36 electrons with spin and two valleys in a two-dimensional parabolic dot

N = 36 electrons with spin and two valleys have H = Σ½(pᵢ² + rᵢ²) + ΣV(rᵢⱼ) on ℝ², in oscillator units, with V = 10/r for each of 630 pair distances r. E is the ground-state energy.

Bounds are rounded outwards (lower ones down, upper ones up), and the constants in the tangent and Onsager bounds in the safe direction. Gaps come from the printed numbers.

Filling shells gives 4 × 1 + 8 × 2 + 12 × 3 + 12 × 4 = 104 for V = 0, of which 103 is internal. Keeping fractions x of the internal kinetic energy and y of the trap leaves 103√(xy).

Tangent: convexity in r² gives 1/r ≥ 3/(2 × 7.15) − r²/(2 × 7.15³). Over 630 pairs that uses 36 × 10/7.15³ ≤ 0.984883 of the trap, so E ≥ 1 + 103√0.015117 + 9450/7.15, at least 1335.34.

Pairs: give them 0.9 of the kinetic energy and 0.99 of the trap, as 1.8p²/36 + 0.99r²/72 + 10/r each. Its levels are certified to be at least 2.1468 if even and 2.1478 if odd, and the Young diagram [4⁹] allows the most even pairs, (630 − 90)/2 = 270. So E ≥ 1 + 103√(0.1 × 0.01) + 270 × 2.1468 + 360 × 2.1478 ≥ 1357.10. Giving them everything, as Hall and Post do, yields 1360.05, which is better.

Onsager: centre a countercharge 36 on the centre of mass, ρ = 0, with surface density ∝ √(9.5² − ρ²). In the plane its potential is at least 27π(1 − ρ²/180.5)/9.5, and its self-energy is 388.8π/9.5. Spreading each electron on a sphere of radius 9.5/√108 costs at most √108/9.5. As field energy is positive, ΣV + 0.989334 × ½Σρᵢ² ≥ 10 × (192.8607 − 39.3814) up to rounding, so E ≥ 1 + 103√0.010666 + 1534.7930, at least 1546.43.

From above, average the C(16, 12) determinants of least quanta at internal frequency Ω. By relative quanta q, with 1/r in units of √(πΩ/2):
q | pairs | ⟨1/r⟩ | product
0 | 3363/32 | 1 | 105.0938
1 | 3135/16 | 1/2 | 97.9688
2 | 3393/32 | 1/2 | 53.0156
3 | 1029/8 | 3/8 | 48.2344
4 | 1557/32 | 3/8 | 18.2461
5 | 615/16 | 5/16 | 12.0117
6 | 231/32 | 5/16 | 2.2559
The sum is 336.8263, so the energy is 1 + 51.5(Ω + 1/Ω) + 4221.4916√Ω, and Ω = 0.08 gives E ≤ 1842.89.

Relative to the shift 1842.89 − 104, the gaps are 29% for the tangent, 28% for pairs and 17% for Onsager, so 1546.43 ≤ E ≤ 1842.89.

For other N:
N | free | tangent point | tangent bound | radius | Onsager | Ω | upper
18 | 38 | 5.7 | 409.82 | 7.55 | 436.94 | 0.1 | 565.99
35 | 100 | 7.1 | 1272.76 | 9.4 | 1470.16 | 0.08 | 1757.51
37 | 108 | 7.2 | 1398.48 | 9.6 | 1623.89 | 0.08 | 1929.92
72 | 292 | 9 | 4293.33 | 11.95 | 5270.61 | 0.07 | 5946.72